Stability against breakup of charges (−1, +4, −1, −1) of masses (5, 3, 1, 1) in a plane

Four point charges move in a continuous plane, with H = Σ pᵢ²/2mᵢ + Σᵢ<ⱼ qᵢqⱼ/rᵢⱼ and ħ = 1. Particles 1 to 4 have charges −1, +4, −1, −1 and masses 5, 3, 1, 1. E is the bottom of the spectrum, at zero total momentum, with identical particles symmetric in space. Labels such as 12 name groups of particles. Is there a bound state, and by how much?

All bounds are rounded outwards (lower ones down, upper ones up). Percentages come from the printed numbers and, except the first trial function's, are rounded down.

By the HVZ theorem the continuum starts at the lowest breakup into two fragments. A trial energy proves binding only against lower bounds on those. A fragment with no attraction counts as 0, and a pair with attraction −g/r and ν = 1/mᵢ + 1/mⱼ has −2g²/ν. Triples are bounded below by a verified local energy (Barta) or by their pairs. Upper bounds come from Gaussians or from their own breakups. Rounded outwards:
12: g = 4, ν = 8/15, energy −60
23, 24: g = 4, ν = 4/3, energy −24
123, 124: [−76.327, −76.076], at least 26% below its pair 12
234: [−41.657, −41.546], at least 73% below its pair 23

The breakups, up to symmetry, are:
fragments | their charges | energy
123 + 4 | +2, −1 | [−76.327, −76.076]
12 + 34 | +3, −2 | −60
234 + 1 | +2, −1 | [−41.657, −41.546]
13 + 24 | −2, +3 | −24
134 + 2 | −3, +4 | 0
The lowest is 123 + 4. If the lowest breakup has oppositely charged fragments, their 1/r tail binds them. Here every breakup is of that type. So the system is bound whatever a trial function gives.

A first trial function is exp(−Σ aᵢⱼrᵢⱼ²), with a₁₂ = 87, a₂₃ = a₂₄ = 6.7 and the rest zero. Its kinetic energy is Σaν ≈ (87 × 8/15 + 2 × 6.7 × 4/3) ≈ 64.3. Each ⟨1/r⟩ is √(2π/Ω), where Ω is the pair's resistance in a network of conductances aᵢⱼ: Ω₁₂ = 0.01149, Ω₁₃ = Ω₁₄ = 0.1607, Ω₂₃ = Ω₂₄ = 0.1493, Ω₃₄ = 0.2985. The potential energy is −4 × 23.38 + 2 × 6.253 − 8 × 6.487 + 4.588 ≈ −128.3. The total, about −64.0, is 16% short of −76.327.

Sums of such Gaussians, symmetrized and with every aᵢⱼ locally optimized as a random search adds terms, under a growing cap on their widths, give in ball arithmetic the upper bounds U. Margins are relative, and rounded down.
Gaussians | U | margin below −76.327 | below −76.076 (no proof) | seconds
1 | −68.4 | −10.4% | −10.1% | 0.02
3 | −81.7 | 7.03% | 7.39% | 0.08
8 | −85.6 | 12.1% | 12.5% | 0.3
20 | −86.316 | 13.0% | 13.4% | 1.1
60 | −86.430 | 13.2% | 13.6% | 3.1
200 | −86.438 | 13.2% | 13.6% | 12

U first passes −76.327 with three Gaussians. The system is bound, by at least 10.1. A separate splitting of H into triples gives E ≥ −87.50, so the binding energy is at most 11.5.

In the last trial state (⟨1/r⟩ is rounded so as to raise the energy, and ⟨r⟩ is uncertified):
pairs | qᵢqⱼ | ⟨1/r⟩ | ⟨r⟩ | ⟨r⟩ of the pair alone
12 | −4 | 29.642 | 0.0678 | 0.0667
13, 14 | +1 | 8.2869 | 0.224 | –
23, 24 | −4 | 9.5186 | 0.218 | 0.167
34 | +1 | 5.2685 | 0.321 | –